Bounds on the lowest ²Σ⁺ and ⁴Σ⁺ levels of BeLiH⁵⁺ (line, R = 1 bohr)

Three electrons move in the continuum around fixed nuclei: Li, Be and H lie on a line in that order, with spacing R, where R = 1. In atomic units Ĥ = h₁ + h₂ + h₃ + 1/r₁₂ + 1/r₁₃ + 1/r₂₃, with h = −∇²/2 − 3/r_Li − 4/r_Be − 1/r_H. Energies omit the nuclear repulsion, 4/1 + 12/1 + 3/2 = 17.5. The point group is C∞v, of whose rotations about the z axis only multiples of 45° are used to sort the states. In each of the sectors ²Σ⁺ (totally symmetric) and ⁴Σ⁺, the levels are E₀ ≤ E₁ ≤ …, with each multiplet counted once. Enclose E₀.

Bounds are rounded outwards (lower ones and ρ down, upper ones up). Percentage gaps come from the printed numbers.

The simplest bound unites the centres. With the hydrogen-like g_A = −∇²/2 − 8/r_A, h = (3/8)g_Li + (1/2)g_Be + (1/8)g_H, so dropping the repulsion and filling each g's shells gives at least −72 for doublets (1s² 2s) and −48 for quartets (1s 2s 2p). The states of h below −1.41 are counted by the eigenvalues above 1 of its Birman–Schwinger kernel. Expanding that in 1950 Sturmians, with a bound on the rest, shows that eigenvalue number 32 is at most 0.974, so there are only 31: 11×σ + 6×π + 3×δ + φ. Gaussian orbitals |i⟩ approximate those, and 4×σ + 2×π more allow for correlation. Bounds on their residuals prove h ≥ Σ eᵢ|i⟩⟨i| − 1.41(1 − P), where P projects on all 39. These are the main ones used below, with their radius about the centre of charge, their mean inverse distance from each kind of centre (which shows where they sit) and their e:

orbital | √⟨r²⟩ | ⟨1/r_Li⟩ | ⟨1/r_Be⟩ | ⟨1/r_H⟩ | e
1σ | 0.493 | 1.13 | 3.86 | 0.95 | −12.102
2σ | 0.857 | 3.03 | 1.33 | 0.59 | −8.636
1π | 1.04 | 0.96 | 1.21 | 0.71 | −5.229
3σ | 1.30 | 0.67 | 1.26 | 1.59 | −5.062
4σ | 1.3 | 1.07 | 1.05 | 0.70 | −4.069
5σ | 1.8 | 1.00 | 0.74 | 0.50 | −3.513
1δ | 1.7 | 0.64 | 0.70 | 0.54 | −2.964
6σ | 2.4 | 0.47 | 0.69 | 0.73 | −2.559
1φ | 2.6 | 0.43 | 0.45 | 0.39 | −1.844

Without repulsion a configuration has its bare energy, the sum of its e. Bazley's projection restores part of the repulsion: by Cauchy–Schwarz, 1/r₁₂ is at least the operator that is (Q r₁₂ Q)⁻¹ on a set Q of orbital pairs and 0 elsewhere. One use of it is to split Ĥ into pairs, as half the sum of hᵢ + hⱼ + 2/rᵢⱼ. Each term is then above −18.776 (³Σ⁺) as a triplet and −20.384 (¹Σ⁺) as a singlet. That gives (3/4)(−18.776 − 20.384) ≥ −29.370 for doublets, which have on average 3/2 pairs of each kind, and (3/2)(−18.776) ≥ −28.164 for quartets, whose three pairs are all triplets. With the three projected repulsions kept together, a state with an electron outside P is only known to lie above the other two electrons' bound plus that electron's −1.41. That is a ceiling on the bounds, at −22.169 − 1.41 = −23.579 for doublets and −19.744 − 1.41 = −21.154 for quartets. With all pairs in Q, the sectors with the lowest bounds are:

sector | lowest configuration | bare | configurations | E₀ ≥
²Σ⁺ | (1σ)² 2σ | −12.102 − 12.102 − 8.636 = −32.840 | 2473 | −28.659
²Π | (1σ)² 1π | −12.102 − 12.102 − 5.229 = −29.433 | 3372 | −25.443
²Δ | (1σ)² 1δ | −12.102 − 12.102 − 2.964 = −27.168 | 2411 | −23.929
²Φ | (1σ)² 1φ | −12.102 − 12.102 − 1.844 = −26.048 | 1566 | ceiling
⁴Σ⁺ | 1σ 2σ 3σ | −12.102 − 8.636 − 5.062 = −25.800 | 1028 | −23.275
⁴Π | 1σ 2σ 1π | −12.102 − 8.636 − 5.229 = −25.967 | 1583 | −23.144
⁴Δ | 1σ 2σ 1δ | −12.102 − 8.636 − 2.964 = −23.702 | 1108 | −21.535
⁴Φ | 1σ 2σ 1φ | −12.102 − 8.636 − 1.844 = −22.582 | 715 | ceiling
⁴Σ⁻ | 1σ (1π)² | −12.102 − 5.229 − 5.229 = −22.560 | 753 | ceiling

The next bare energies in ²Σ⁺ are 1σ (2σ)² at −29.374, (1σ)² 3σ at −29.266 and (1σ)² 4σ at −28.273. The next bare energies in ⁴Σ⁺ are 1σ 2σ 4σ at −24.807, 1σ 2σ 5σ at −24.251 and 1σ 2σ 6σ at −23.297. With Q limited to pairs of the lowest orbitals (33 s in all), the ceiling and the first two levels' bounds are:

orbitals | ²Σ⁺ ceiling | E₀ ≥ | E₁ ≥ | ⁴Σ⁺ ceiling | E₀ ≥ | E₁ ≥
2 | −23.828 | −29.092 | −27.481 | −21.236 | −24.889 | −23.896
4 | −23.819 | −29.082 | −27.472 | −21.236 | −24.889 | −23.896
5 | −23.778 | −29.028 | −26.438 | −21.221 | −23.881 | −23.455
7 | −23.759 | −28.957 | −25.938 | −21.202 | −23.418 | −22.420
13 | −23.753 | −28.948 | −25.929 | −21.201 | −23.414 | −22.415
18 | −23.738 | −28.924 | −25.893 | −21.195 | −23.378 | −22.381
31 | −23.728 | −28.899 | −25.866 | −21.188 | −23.360 | −22.369
35 | −23.706 | −28.820 | −25.766 | −21.167 | −23.323 | −22.326
39 | −23.579 | −28.659 | −25.655 | −21.154 | −23.275 | −22.296

For a normalized ψ of K symmetrized correlated Gaussians, λ = ⟨Ĥ⟩ is an upper bound and r = (Ĥ − λ)ψ is the residual. If λ < ρ ≤ E₁, then (Ĥ − E₀)(Ĥ − ρ) ≥ 0, which gives Temple's E₀ ≥ λ − ‖r‖²/(ρ − λ). Even with half its kinetic energy, h is certified to stay above −22. So with T the electrons' kinetic energy and any s > 0, Ĥ + c ≥ (T + s)/2 for c = 66 + s/2. Dividing the product by Ĥ + c discounts the residual's short wavelengths, and gives the weighted bound E₀ ≥ λ − μ(ρ + c)/(ρ − λ) for a certified μ ≥ 2⟨r|(T + s)⁻¹|r⟩. Both norms are rounded up far enough to cover the rounding of λ.

²Σ⁺ has ρ = −25.655, s = 20 and c = 76:

K | λ | ‖r‖² | μ | Temple's bound | weighted bound | seconds
4 | −27.941 | 119 | 0.590 | −80.0 | −40.935 | 0.1
8 | −28.201 | 99.6 | 0.303 | −67.4 | −34.193 | 0.3
16 | −28.339 | 66.2 | 0.131 | −53.1 | −30.797 | 0.8
32 | −28.396 | 36.7 | 0.0384 | −41.8 | −29.102 | 2.2
64 | −28.412 | 20.6 | 0.0106 | −35.89 | −28.606 | 7.8
128 | −28.4168 | 9.57 | 0.00249 | −31.89 | −28.4622 | 28
256 | −28.41781 | 5.46 | 0.000489 | −30.40 | −28.42673 | 120

In the last row ρ − λ = 2.76281, so the weighted bound subtracts 0.000489·50.345/2.76281 ≤ 0.00892.

⁴Σ⁺ has ρ = −22.296, s = 20 and c = 76:

K | λ | ‖r‖² | μ | Temple's bound | weighted bound | seconds
4 | −22.789 | 83.4 | 0.435 | −192.0 | −70.175 | 0.1
8 | −23.020 | 74.1 | 0.261 | −125.4 | −42.381 | 0.3
16 | −23.152 | 49.9 | 0.115 | −81.5 | −30.367 | 1
32 | −23.207 | 29.4 | 0.0389 | −55.5 | −25.501 | 2.6
64 | −23.226 | 17.0 | 0.0121 | −41.6 | −23.925 | 8.7
128 | −23.231 | 8.78 | 0.00256 | −32.63 | −23.379 | 30
256 | −23.2321 | 4.68 | 0.000514 | −28.24 | −23.2616 | 110

In the last row ρ − λ = 0.9361, so the weighted bound subtracts 0.000514·53.704/0.9361 ≤ 0.0295.

Here are the lower bounds together. In brackets is each one's gap to the best upper bound, relative to the ionization energy (the ion's ground energy, from a separate trial function, less this level's upper bound: −22.000 + 28.417 = 6.417 for ²Σ⁺) and the mean electron repulsion (2.454 for ⁴Σ⁺).

method | ²Σ⁺ | ⁴Σ⁺
united centres | −72 (679%) | −48 (1009%)
bare | −32.840 (69%) | −25.800 (105%)
pairs | −29.370 (15%) | −28.164 (201%)
Bazley, 39 orbitals | −28.659 (3.8%) | −23.275 (1.7%)
Temple | −30.40 (31%) | −28.24 (204%)
weighted | −28.42673 (0.14%) | −23.2616 (1.2%)
E₀ ∈ | [−28.42673, −28.41781] | [−23.2616, −23.2321]

⁴Σ⁺ − ²Σ⁺ is in [5.15621, 5.19463], and the first row whose bound on ⁴Σ⁺ proves that order is "bare". Adding 17.5 for the centres puts ²Σ⁺ above −10.927, at least 7.170 above separated ground-state Be²⁺ + Li²⁺ + H⁺ (at most −(4 − 5/16)² − 9/2 ≤ −18.097, by a screened 1s² trial function). Adding 17.5 for the centres puts ⁴Σ⁺ above −5.762, at least 7.238 above separated ground-state Be³⁺ + Li²⁺ + H (−8 − 9/2 − 1/2 = −13). The lowest doublet is ²Σ⁺, as the same methods give ²Π ≥ −25.443, ²Δ ≥ −23.929 and at least −23.579 in every other sector. The lowest quartet is ⁴Σ⁺, as the same methods give ⁴Π ≥ −23.144, ⁴Δ ≥ −21.535 and at least −21.154 in every other sector. The last trial functions have these means, which are not bounds (Σ runs over the electrons or their pairs, and equivalent centres are averaged):

state | kinetic energy | r₁₂ | Σ1/rᵢⱼ | Σ1/r_Li | Σ1/r_Be | Σ1/r_H
²Σ⁺ | 19.133 | 0.969 | 4.191 | 5.256 | 8.369 | 2.498
⁴Σ⁺ | 16.494 | 1.48 | 2.454 | 4.736 | 6.226 | 3.071